A moment bootstrap for the spinless t–V model on the zigzag ladder at n = 1/2

Spinless fermions move on an infinite one-dimensional lattice. The bonds are of two types:
  α (first neighbours): j–(j+1), with t = 1, V = 2
  β (second neighbours): j–(j+2), with t = 0.8, V = 1.6
Each site has four bonds.

  H = Σ_bonds [−t T_ij + V q_i q_j],

with T_ij = c†_i c_j + h.c. and q_i = n_i − ½. There are n = 1/2 fermions per site, and e is the ground-state energy per site. Which families of operators raise the lower bound on e most?

Bounds on e are rounded outwards (lower ones down, upper ones up), and a tiny safety margin can shift even round values. Gaps and percentages come from the rounded bounds.

For any operators O_a, the matrix ⟨O_a† O_b⟩ is positive semidefinite. The expectation values (moments) of a ground state averaged over the symmetries of H obey this. So the least energy of all symmetric moments that do, and that have the given density, is a lower bound, which a sum of squares certifies. The equation of motion
  [c_2, H] = −0.8 [c_0 + c_4] − [c_1 + c_3] + 1.6 [q_0 + q_4] c_2 + 2 [q_1 + q_3] c_2
suggests which O to try.

Positive density matrices on single bonds, kept throughout, give e ≥ −2.7001. At that optimum the amplitudes g = ⟨c†_i c_j⟩ around a site have Σg² = 4 × 0.500² ≈ 1.000, above Pauli's limit ⟨n⟩(1 − ⟨n⟩) = 0.500 × 0.500 ≈ 0.250. Operators are taken from windows: those of radius 0 to 7, counted in bonds, around the site 0 hold 1, 5, 9, 13, 17, 21, 25 and 29 sites. Taking as O every c_i and c†_i in the largest window gives −1.6110. With windows of radius 0, 1, 2, 3, 5 and 7 this bound is −2.7001, −1.7050, −1.6318, −1.6205, −1.6131 and −1.6110.

Upper bounds come from trial states. Uncorrelated sites, filled at random, have energy 0. A Hartree–Fock state in a quadrupled cell (densities that differ by up to 0.40 on equivalent sites) gives e ≤ −0.8671. Matrix-product states of bond dimension 16, 40 and 100 give e ≤ −0.8905, −0.8921 and −0.8924. A gap is the distance from a lower bound to −0.8924, relative to the energy 0.8924 gained over the uncorrelated sites.

Each round now tries every remaining family and keeps the best. One-site operators fill the window of radius 5, and the others that of radius 4, which has 31 bonds. Here a pair i, j is a bond; a triple i, j, k is any three connected sites; l is two bonds from i. Adjoints are included. The 6-site ρ is the density matrix of the sites 0 1 2 3 4 5. A ground state also has ⟨[H, O]⟩ = 0, which is tried for number-conserving O of low degree whose equation needs no new moments. Trials above a size limit were skipped. Each entry is the rise of the rounded lower bound, in percent of the distance 0.7186 from −1.6110 to the upper bound, and 0 stands for anything under 0.05.
family | new moments at first | round 1 | round 2 | round 3 | round 4
{n_i, c†_i c_j} | 133 | 86.7 | 2.7 | kept | kept
c_i c_j | 44 | 71.5 | 0 | 0 | 0
q_i c_j | 217 | 91.7 | 2.4 | 0.6 | kept
q_i q_j | 41 | 69.6 | 0 | 0.3 | 0.1
c†_i c_j c_k | 1097 | 0 | 1.7 | 0.4 | not tried
q_i q_j c_k | 1141 | 91.8 | 2.0 | 0.4 | not tried
c_i c_j c_k | 169 | 69.6 | 0.8 | 0.1 | 0.1
c_i c_l | 40 | 0 | 0 | 0 | 0
q_i c_l | 197 | 9.2 | 0.7 | 0.4 | 0.7
6-site ρ | 199 | 92.4 | kept | kept | kept
⟨[H, O]⟩ = 0 | 0 | no equations | 0.1 | 0.3 | 0.1
Once 6-site ρ is in, the gain from c†_i c_j c_k grows from 0% to 1.7%. Most of what q_i q_j c_k offered in round 1 is also supplied by 6-site ρ. Most of what q_i c_j offered in round 1 is also supplied by 6-site ρ.

In the ladder each row adds to those above it. The last columns are some uncertified means at one optimum. Sums and limits use their unrounded values.
added | moments | largest matrix | seconds for this solve alone | lower bound | gap | T_ij on α | q_i q_j on α | T_ij on β | q_i q_j on β | Σg² | Pauli's limit
bonds only | 5 | 2 | <0.1 | −2.7001 | 203% | 1.000 | −0.250 | 1.000 | −0.250 | 1.000 | 0.250
c_i | 31 | 29 | <0.1 | −1.6110 | 81% | 0.400 | −0.250 | 0.389 | −0.250 | 0.156 | 0.250
6-site ρ | 230 | 29 | 0.2 | −0.9472 | 6.1% | 0.385 | −0.054 | 0.390 | −0.088 | 0.150 | 0.250
{n_i, c†_i c_j} | 337 | 84 | 0.2 | −0.9279 | 4.0% | 0.319 | −0.042 | 0.450 | −0.103 | 0.152 | 0.250
q_i c_j | 515 | 91 | 0.5 | −0.9239 | 3.5% | 0.348 | −0.048 | 0.406 | −0.097 | 0.143 | 0.250
q_i c_l | 850 | 145 | 2 | −0.9188 | 3.0% | 0.355 | −0.050 | 0.391 | −0.094 | 0.139 | 0.250

From the bound −0.9188 after round 4, leaving out 6-site ρ costs 0.0109; c_i costs 0.0093; q_i c_j costs 0.0061; q_i c_l costs 0.0051; {n_i, c†_i c_j} costs 0.0045.

The gap 0.0264 of the best bound splits among the terms of H by the difference of their uncertified means:
term | coefficient per site | mean in the bound | in the best trial state | part of the gap
T_ij on α bonds | −1 | 0.3546 | 0.3773 | −0.023
q_i q_j on α bonds | 2 | −0.0503 | −0.0519 | −0.003
T_ij on β bonds | −0.8 | 0.3907 | 0.3661 | 0.020
q_i q_j on β bonds | 1.6 | −0.0944 | −0.0741 | 0.032

Result: −0.9188 ≤ e ≤ −0.8924, a gap of 3.0%. The best mean-field energy found, −0.8671, is too high by 0.0253 to 0.0517.